Two bosons and an impurity in a one-dimensional trap

Two identical bosons A of mass 1 and an atom B of mass 2 move on a continuous line, each in a harmonic trap with ħ = ω = 1. Pairs repel by gδ(x − x′), with g(AA) = 0.5 and g(AB) = 10. E is the lowest level of odd parity of the internal motion, without the centre of mass's ½.

Bounds are rounded outwards (lower ones down, upper ones up). Gaps come from the printed numbers.

In mass-scaled coordinates this is a plane oscillator, where a pair of reduced mass μ makes a δ line of strength γ = g√μ: 0.5√(1/2) = 0.35355 for AA and 10√(2/3) = 8.1650 for AB. Each ordering fills a wedge of angle φ, with cos²φ = (1/2) × (2/3)/1² = 1/3 (54.736°) for AAB and cos²φ = (2/3) × (2/3)/2² = 1/9 (70.529°) for ABA. Free levels are 2, 4, 4, 6, 6, 6, 8, 8, …, and hard cores on all three pairs give 1 + 180°/54.736° in AAB, so 2 ≤ E ≤ 4.289.

In the free state with (1, 0) quanta along and across AA, √π V = 0.35355 + 2 × 8.1650 × 1/3 ≈ 5.797, so first order estimates 2 + 5.797/√π = 5.271, beyond even the hard-core value.

Weinstein weakens each line by letting it act on only n Hermite modes. With G their free resolvent, each negative eigenvalue of 1/γ + G(ε) is a level lifted above ε. Take ε = 2.77 and the mode x exp(−x²/2), which leaves 1.27 for the motion across. On one line G = Γ(−0.385)/2Γ(0.115) = −0.229957. Between lines whose directions differ by θ, √π G = Σⱼ C(2j, j) 4⁻ʲ cos²ʲ⁻¹θ (cos²θ − 2j sin²θ)/(2j + 2 − ε):
AA and AB, θ = 54.736°: √(1/3) × [−1/0.77 − (1/2)/1.23 − (7/24)/3.23 − (55/432)/5.23 − (175/3456)/7.23 + …], so the whole series gives G = −0.596048
AB and the other AB, θ = 180° − 70.529°: −√(1/9) × [−1/0.77 − (5/6)/1.23 − (31/216)/3.23 − (235/11664)/5.23 − 0.00263/7.23 + …], so G = 0.380808.
On AA and the normalized sum of the AB modes (whose coupling to AA gains √2), 1/γ + G = [[2.828427 − 0.229957, −0.842939], [−0.842939, 0.122474 − 0.229957 + 0.380808]], with eigenvalues −0.00011 and 2.87. Of one free level under 2.77, none can stay, so E ≥ 2.77. At 2.82, [[2.655, −0.815], [−0.815, 0.320]] lifts zero of one, too few.

Rayleigh–Ritz with polynomials in each wedge's polar coordinates gives upper bounds. Gaps are relative to the shift from 2, about 0.785.
n | trial functions | lower | upper | gap | time
1 | 4 | 2.77 | 2.99 | 28% | 70 ms
2 | 12 | 2.7828 | 2.7864 | 0.46% | 80 ms
4 | 40 | 2.78442 | 2.78482 | 0.051% | 0.095 s
8 | 84 | 2.784696 | 2.784775 | 0.010% | 0.14 s
16 | 180 | 2.784754 | 2.784771 | 0.0022% | 0.26 s
32 | 288 | 2.7847670 | 2.7847707 | 0.00047% | 0.67 s
So 2.7847670 ≤ E ≤ 2.7847707. Eight modes give 2.547 without AA (whose trial ⟨V⟩ is 0.212) and 2.174 without AB (whose trial ⟨V⟩ is 0.089).

The same methods enclose the other low levels of this symmetry.
level | free | bounds (lower at n = 8) | all cores hard
second | 4 | [4.73829, 4.73854] | 1 + 360°/70.529° ≈ 6.104 in ABA
third | 4 | [5.723943, 5.723946] | 3 + 180°/54.736° ≈ 6.289 in AAB
fourth | 6 | [6.096089, 6.096090] | 1 + 360°/54.736° ≈ 7.577 in AAB
fifth | 6 | [6.70401, 6.70454] | 3 + 360°/70.529° ≈ 8.104 in ABA
sixth | 6 | [7.678664, 7.678678] | 5 + 180°/54.736° ≈ 8.289 in AAB

Scaling all couplings:
g(AA), g(AB) | lower at n = 16 | upper
0.05, 1 | 2.2398994 | 2.2398999
0.25, 5 | 2.5956473 | 2.5956555
1, 20 | 3.023951 | 3.023974
5, 100 | 3.760631 | 3.760646